Bottom of the lowest band, from local energies, in a hexagonal lattice with plane group p3

A particle in the infinite continuum has H = −∇² + V, where

V = −C₁ + 0.8 C₂ + 0.6 C₃ + 0.5 C₄
C₁ = cos x + cos y + cos(x − y)
C₂ = sin x − sin y − sin(x − y)
C₃ = sin(2x − y) − sin(x − 2y) − sin(x + y)
C₄ = cos 2x + cos 2y + cos(2x − 2y)

The coordinates are the phases bᵢ·r of the cell's reciprocal basis, so ∇² = ∂x² + ∂x∂y + ∂y², with energies in units of ħ²b₁²/2m. Reciprocal vectors G = (h, j) have integer entries, and |G|² = h² + hj + j². Bound the least energy E₀, which is measured from V's mean.

Bounds are rounded outwards (lower ones down, upper ones up). Percentages come from the printed numbers.

Term by term V ≥ −(1×3 + 0.8×3 + 0.6×3 + 0.5×3) = −8.7, and subdividing the cell proves V ≥ v = −2.85. To improve on E₀ ≥ −2.85, write H = (∇ + ∇S)†·(∇ + ∇S) + ε, with S real and periodic. Here ε = V + ∇²S − |∇S|² is the local energy of exp(−S). The first term is nonnegative and annihilates exp(−S), so min ε ≤ E₀ ≤ max ε (Barta).

Build S from C₁, C₂, C₃ and C₄. Each symmetrized wave C below has −∇²C = tC, so its coefficient in ∇Cᵢ·∇Cⱼ is that in CᵢCⱼ times (tᵢ + tⱼ − t)/2.

wave | t | size at most
C₁ | 1 | 3
C₂ | 1 | 3
C₃ | 3 | 3
C₄ | 4 | 3
C₅ = cos(2x − y) + cos(x − 2y) + cos(x + y) | 3 | 3
C₆ = sin 2x − sin 2y − sin(2x − 2y) | 4 | 3
C₇ = cos(3x − y) + cos(2x − 3y) + cos(x + 2y) | 7 | 3
C₈ = sin(3x − y) − sin(2x − 3y) − sin(x + 2y) | 7 | 3
C₉ = cos(3x − 2y) + cos(2x + y) + cos(x − 3y) | 7 | 3
C₁₀ = sin(3x − 2y) − sin(2x + y) − sin(x − 3y) | 7 | 3
C₁₁ = cos 3x + cos 3y + cos(3x − 3y) | 9 | 3
C₁₂ = sin 3x − sin 3y − sin(3x − 3y) | 9 | 3
C₁₃ = cos(4x − 2y) + cos(2x − 4y) + cos(2x + 2y) | 12 | 3
C₁₄ = sin(4x − y) − sin(3x − 4y) − sin(x + 3y) | 13 | 3
C₁₅ = sin(4x − 3y) − sin(3x + y) − sin(x − 4y) | 13 | 3
C₁₆ = cos 4x + cos 4y + cos(4x − 4y) | 16 | 3

C₁² = 3/2 + C₁ + C₅ + (1/2) C₄, so |∇C₁|² = 3/2 + (1/2) C₁ − (1/2) C₅ − (1/2) C₄
C₁C₂ = −C₂ + (1/2) C₆, so ∇C₁·∇C₂ = −(1/2) C₂ − (1/2) C₆
C₁C₃ = (1/2) C₈ + (1/2) C₁₀, so ∇C₁·∇C₃ = −(3/4) C₈ − (3/4) C₁₀
C₁C₄ = (1/2) C₁ + C₅ + (1/2) C₇ + (1/2) C₉ + (1/2) C₁₁, so ∇C₁·∇C₄ = C₁ + C₅ − (1/2) C₇ − (1/2) C₉ − C₁₁
C₂² = 3/2 − C₁ + C₅ − (1/2) C₄, so |∇C₂|² = 3/2 − (1/2) C₁ − (1/2) C₅ + (1/2) C₄
C₂C₃ = −(1/2) C₇ + (1/2) C₉, so ∇C₂·∇C₃ = (3/4) C₇ − (3/4) C₉
C₂C₄ = −(1/2) C₂ − (1/2) C₈ + (1/2) C₁₀ + (1/2) C₁₂, so ∇C₂·∇C₄ = −C₂ + (1/2) C₈ − (1/2) C₁₀ − C₁₂
C₃² = 3/2 − C₅ + C₁₁ − (1/2) C₁₃, so |∇C₃|² = 9/2 − (3/2) C₅ − (3/2) C₁₁ + (3/2) C₁₃
C₃C₄ = −(1/2) C₈ − (1/2) C₁₀ + (1/2) C₁₄ + (1/2) C₁₅, so ∇C₃·∇C₄ = −(3/2) C₁₄ − (3/2) C₁₅
C₄² = 3/2 + C₄ + C₁₃ + (1/2) C₁₆, so |∇C₄|² = 6 + 2 C₄ − 2 C₁₃ − 2 C₁₆

For S = s₁C₁ + s₂C₂ + s₃C₃ + s₄C₄, ε has mean −1.5 s₁² − 1.5 s₂² − 4.5 s₃² − 6 s₄², and its terms include C₁ times −1 − s₁ − 0.5 s₁² − 2 s₁s₄ + 0.5 s₂², C₂ times 0.8 − s₂ + s₁s₂ + 2 s₂s₄, C₃ times 0.6 − 3 s₃ and C₄ times 0.5 − 4 s₄ + 0.5 s₁² − 0.5 s₂² − 2 s₄².

The coefficients −1, 0.8, 0.2 and 0.125 would make ∇²S cancel V. Tuned for a term-by-term estimate, S = −0.15 C₁ + 0.73 C₂ + 0.073 C₃ + 0.027 C₄ gives
ε = −0.8614545 − 0.5867 C₁ − 0.00008 C₂ + 0.381 C₃ + 0.135342 C₄ + 0.2937935 C₅ − 0.1095 C₆ − 0.083985 C₇ − 0.036135 C₈ + 0.075885 C₉ + 0.003285 C₁₀ − 0.0001065 C₁₁ + 0.03942 C₁₂ − 0.0065355 C₁₃ + 0.005913 C₁₄ + 0.005913 C₁₅ + 0.001458 C₁₆.
The waves add up to at most 5.296 in size, so E₀ ≥ −6.16, which is no better than v.

Tuned for the true minimum, S = −0.38 C₁ + 0.27 C₂ + 0.13 C₃ + 0.092 C₄ gives
ε = −0.452784 − 0.58583 C₁ + 0.47708 C₂ + 0.21 C₃ + 0.150822 C₄ + 0.20392 C₅ − 0.1026 C₆ − 0.08761 C₇ − 0.09894 C₈ + 0.01769 C₉ − 0.04926 C₁₀ − 0.04457 C₁₁ + 0.04968 C₁₂ − 0.008422 C₁₃ + 0.03588 C₁₄ + 0.03588 C₁₅ + 0.016928 C₁₆.
At (0, 0), ε ≈ −1.46, and subdivision proves −1.47 ≤ ε ≤ 2.2 everywhere.

Since min ε is concave in S, it can be maximized numerically, and then proved by subdivision. The listed waves join S in order of their terms' sizes in the last ε above. The shortfall is measured from the upper end of −1.2723 ≤ E₀ ≤ −1.2722, which Ritz's method and a Schur complement give in 445 fully symmetric functions (the ground state is positive, so it has that symmetry).

waves in S | rounded coefficients of C₁, C₂, C₃, C₄ | E₀ ≥ | relative shortfall | time
C₁, C₂, C₃ and C₄ | −0.39, 0.27, 0.13, 0.093 | −1.46 | 15% | 49 ms
+ C₅, C₆ | −0.45, 0.18, 0.13, 0.083 | −1.41 | 11% | 30 ms
+ C₇, C₈, C₁₂ | −0.51, 0.31, 0.14, 0.080 | −1.370 | 7.7% | 58 ms
+ C₉, C₁₀, C₁₁, C₁₃, C₁₄, C₁₅, C₁₆ | −0.58, 0.30, 0.16, 0.11 | −1.308 | 2.8% | 0.1 s
+ 16 more from the previous row's ε | −0.62, 0.32, 0.17, 0.12 | −1.289 | 1.3% | 0.9 s

The dual of the first row minimizes the energy over densities subject only to the uncertainty relation ⟨−∇²⟩ ≥ (1/4) ⟨C₁⟩²/⟨3/2 + (1/2) C₁ − (1/2) C₅ − (1/2) C₄⟩ and those for other mixtures of C₁, C₂, C₃ and C₄. These means are uncertified:

mean of | relaxed density | ground state
C₁ | 1.4 | 1.5
C₂ | −0.19 | −0.13
C₃ | −0.45 | −0.30
C₄ | −0.08 | 0.12
−∇² | 0.40 | 0.49

Second-order perturbation theory gives −1²×(3/2)/1 − 0.8²×(3/2)/1 − 0.6²×(3/2)/3 − 0.5²×(3/2)/4 ≈ −2.734, which is provably too low, by about 115% of |E₀|.